The Neumann gap of a polyomino of 25 squares

· · · A · · · ·
· · B C · · · ·
· · D · · · · ·
· · E F G H · ·
I J K L M N O ·
P · · Q R S T U
· · · V W X Y ·

With ∂ψ/∂n = 0 on the boundary of these 25 unit squares, the continuum −∇² has λ₁ = 0. Bound λ₂. Where does the comparison with a graph lose?

Bounds are rounded outwards (lower ones down, upper ones up). Widths come from the printed bounds.

Let m be the mean of ψ on a square. Over adjacent pairs, Σ(m − m′)² ≤ ∫|∇ψ|², and the variance within the squares is at most ∫|∇ψ|²/π². Adding the variances between and within them gives 1/λ₂ ≤ 1/a + 1/π², where a is the gap of the squares' graph Laplacian.

Dropping EK, GM, HN, MR, NS, OT, VW, WX and XY leaves a tree. Join every pair of squares by its path. By Cauchy–Schwarz, 25/a is at most the largest total length of the paths through one link.

link | smaller side | sizes | each side's summed distances to it | total length
LQ | QRSTUVWXY | 9, 16 | 20, 42 | 9×16 + 16×20 + 9×42 = 842
FL | ABCDEFGH | 8, 17 | 18, 45 | 8×17 + 17×18 + 8×45 = 802
QR | RSTUWXY | 7, 18 | 12, 59 | 7×18 + 18×12 + 7×59 = 755
EF | ABCDE | 5, 20 | 10, 65 | 5×20 + 20×10 + 5×65 = 625
RS | STUXY | 5, 20 | 6, 78 | 5×20 + 20×6 + 5×78 = 610
DE | ABCD | 4, 21 | 6, 85 | 4×21 + 21×6 + 4×85 = 550
KL | IJKP | 4, 21 | 6, 61 | 4×21 + 21×6 + 4×61 = 454
BD | ABC | 3, 22 | 3, 106 | 3×22 + 22×3 + 3×106 = 450
ST | TUY | 3, 22 | 2, 99 | 3×22 + 22×2 + 3×99 = 407
JK | IJP | 3, 22 | 3, 82 | 3×22 + 22×3 + 3×82 = 378
LM | MNO | 3, 22 | 3, 65 | 3×22 + 22×3 + 3×65 = 327
BC | AC | 2, 23 | 1, 128 | 2×23 + 23×1 + 2×128 = 325
IJ | IP | 2, 23 | 1, 104 | 2×23 + 23×1 + 2×104 = 277
MN | NO | 2, 23 | 1, 87 | 2×23 + 23×1 + 2×87 = 243
FG | GH | 2, 23 | 1, 77 | 2×23 + 23×1 + 2×77 = 223
AC | A | 1, 24 | 0, 151 | 24 + 151 = 175
IP | P | 1, 24 | 0, 127 | 24 + 127 = 151
TU | U | 1, 24 | 0, 122 | 24 + 122 = 146
TY | Y | 1, 24 | 0, 122 | 24 + 122 = 146
NO | O | 1, 24 | 0, 110 | 24 + 110 = 134
SX | X | 1, 24 | 0, 103 | 24 + 103 = 127
GH | H | 1, 24 | 0, 100 | 24 + 100 = 124
RW | W | 1, 24 | 0, 88 | 24 + 88 = 112
QV | V | 1, 24 | 0, 77 | 24 + 77 = 101

So a ≥ 25/842 and λ₂ ≥ 0.0296. The full Laplacian has the diagonal (1, 2, 2, 2, 3, 3, 3, 2, 2, 2, 3, 4, 4, 4, 2, 1, 3, 4, 4, 4, 1, 2, 3, 3, 2). With 0.0936 taken off it, the pivots are 0.906, 1.91, 0.279, 0.394, 0.369, 0.200, −2.10, 2.38, 1.91, 1.38, 32.8, 4.55, 3.31, 2.82, 1.55, 0.171, 2.67, 3.11, 3.02, 2.73, 0.540, 1.47, 1.60, 1.51, 0.00066. Only G's is negative, so a > 0.0936 and λ₂ ≥ 0.0927. From above, try a bilinear ψ with these corner values:

  ·   ·   ·  24  24   ·   ·   ·   ·
  ·   ·  20  22  23   ·   ·   ·   ·
  ·   ·  16  18  22   ·   ·   ·   ·
  ·   ·  10   7  −1  −5  −6   ·   ·
  8   7   5   2  −2  −6  −8 −10   ·
  8   7   4  −1  −5  −7  −9 −10 −11
  8   8   ·  −6  −7  −8 −10 −11 −11
  ·   ·   ·  −7  −8  −9 −10 −11   ·

Summed from A to Y, ∫|∇ψ|² = (16 + 120 + 84 + 460 + 204 + 286 + 102 + 28 + 6 + 40 + 124 + 150 + 82 + 30 + 16 + 4 + 120 + 28 + 30 + 12 + 4 + 12 + 12 + 16 + 6)/6 = 332, ∫ψ² = (19468 + 13056 + 16296 + 6076 + 1398 + 220 + 492 + 1420 + 2028 + 1210 + 286 + 156 + 940 + 2040 + 3088 + 2164 + 870 + 1654 + 2616 + 3606 + 4162 + 1770 + 2310 + 3088 + 3972)/36 = 15731/6 and ∫ψ = −5/4. Without its mean, ψ gives λ₂ ≤ 0.127. On triangles of diameter h, Crouzeix–Raviart elements with Liu's correction, and conforming linear ones, give these lower and upper bounds:

h | edges | lower | upper | width/upper | time
1 | 167 | 0.103 | 0.127 | 19% | 9 ms
1/2 | 634 | 0.1094 | 0.1186 | 7.8% | 20 ms
1/4 | 2468 | 0.1119 | 0.1156 | 3.2% | 40 ms
1/8 | 9736 | 0.1129 | 0.1144 | 1.3% | 0.3 s (also bounding λ₃ to λ₆)

Test each step on an accurate normalized trial state, of energy 0.1137 (uncertified). Its Σ(m − m′)² is 0.09529, which is 84% of that energy. Its means carry 99.14% of the norm, and their Rayleigh quotient on the graph is 0.0961, against a ≈ 0.0936. The largest jumps in m are 0.14 at DE, 0.12 at BD, 0.094 at EF and 0.085 at FG.